Entropy of the four-colouring problem on the medial martini lattice

The infinite medial martini lattice has sites A to F in each cell (x,y). The bonds are A–B, A–C, A–E(1,−1), A–F(0,−1), B–C, B–D, B–E, C–D, C–F, D–E, D–F, E–F(−1,0) and their translates, where a bare letter means cell 0. Each site has one of the colours a, b, c, d, and δᵢⱼ is 1 for equal colours and 0 otherwise. The Boltzmann weight has a factor (1 − δᵢⱼ) for each bond. Z sums these weights on a box of N sites with free boundaries. Bound p = lim (ln Z)/N, the entropy per site.

Bounds are rounded outwards (lower ones down, upper ones up). Gaps and percentages come from the printed numbers.

Give the states a, b, c, d independent probabilities (0, 0, 1, 0) on A and D; (0, 1, 0, 0) on B and F; (1/2, 0, 0, 1/2) on C and E, which breaks no exclusion. No state has an entropy above p, so p ≥ 0.2310.

Order the sites by y, then x, then letter, and write the weight as a product of one factor W per site, which depends on that site and on a few earlier ones, its shield. Summing over the last site turns its W into a number R(shield), and so on backwards, so each site multiplies Z by between min R and max R. Moving a positive factor from some sites in one W to their translates in another leaves p unchanged, and can make R more even. Each site is numbered 0, and its shield 1, 2, … is the first k of its list, but always includes those before the semicolon, with which it interacts.
A: E(1,−1), F(0,−1); F(−1,0)
B: A; F(−1,0), E(2,−1)
C: B, A; F(−1,0)
D: C, B; F(−1,0)
E: D, B, F(−1,0);
F: D, C; E(2,−1)
Shield states are listed up to permuting the colours. States that break an exclusion within the shield cannot occur, and are left out.

With nothing moved, only the sites that interact with site 0 matter.
A: With the exclusion already obeyed on 1–2, W = (1 − δ₀₁)(1 − δ₀₂), and R = 2 always.
B: W = (1 − δ₀₁), and R = 3 always.
C: With the exclusion already obeyed on 1–2, W = (1 − δ₀₁)(1 − δ₀₂), and R = 2 always.
D: With the exclusion already obeyed on 1–2, W = (1 − δ₀₁)(1 − δ₀₂), and R = 2 always.
E: With the exclusion already obeyed on 1–2, W = (1 − δ₀₁)(1 − δ₀₂)(1 − δ₀₃), so R(aba) = R(abb) = 2, R(abc) = 1.
F: With the exclusion already obeyed on 1–2, W = (1 − δ₀₁)(1 − δ₀₂), and R = 2 always.
Hence 2 × 3 × 2 × 2 × 1 × 2 ≤ e^(6p) ≤ 2 × 3 × 2 × 2 × 2 × 2, and 0.645 ≤ p ≤ 0.761.

At k = 3, move factors from 1,2 of B to 0,3 of A; 2,3 of C to 0,3 of A; 1,3 of C to 0,2 of B; 2,3 of D to 0,2 of B; 1,3 of D to 0,3 of C; 2,3 of E to 0,2 of B and 1,3 of E to 0,3 of D.
A: With the exclusion already obeyed on 1–2, W = (1 − δ₀₁)(1 − δ₀₂), and R = 2 always.
B: W = (1 − δ₀₁) · (6/5)^(δ₀₂ + δ₁₂) · (2/3)^δ₀₂ · 2^δ₀₂, and R = 3×6/5 = 18/5 always.
C: With the exclusion already obeyed on 1–2, W = (1 − δ₀₁)(1 − δ₀₂) · (5/6)^(δ₁₃ + δ₂₃) · (2/3)^δ₀₃, and R = 2×5/6 = 5/3 always.
D: With the exclusion already obeyed on 1–2, W = (1 − δ₀₁)(1 − δ₀₂) · (3/2)^(δ₁₃ + δ₂₃) · 2^δ₀₃, and R = 2×3/2 = 3 always.
E: With the exclusion already obeyed on 1–2, W = (1 − δ₀₁)(1 − δ₀₂)(1 − δ₀₃) · (1/2)^(δ₁₃ + δ₂₃), and R = 2×1/2 = 1 always.
F: With the exclusion already obeyed on 1–2, W = (1 − δ₀₁)(1 − δ₀₂), and R = 2 always.
Hence 2 × 18/5 × 5/3 × 3 × 1 × 2 ≤ e^(6p) ≤ 2 × 18/5 × 5/3 × 3 × 1 × 2, and 0.71277 ≤ p ≤ 0.71278.

Next, arbitrary moved factors are optimized for each side separately, the lower one by a local search. The upper bound is then the Markov entropy decomposition, which replaces the entropy per site by that of a site given its shield. Gaps are relative to Δ ≈ 0.713, the midpoint of the best bounds.
k | shield states | p ≥ | p ≤ | gap/Δ | time
1 | 8 | 0.645 | 0.761 | 16% | 0.2 s
2 | 9 | 0.649 | 0.761 | 16% | 0.2 s
3 | 20 | 0.712777686 | 0.712777687 | 1.4×10⁻⁷% | 0.2 s

The Bethe approximation, 0.8109, lies 14% of Δ above the best upper bound. At k = 3, the upper bound is 0.761 with nothing moved, no better with one-site factors and 0.712777687 with pairs, as with all factors.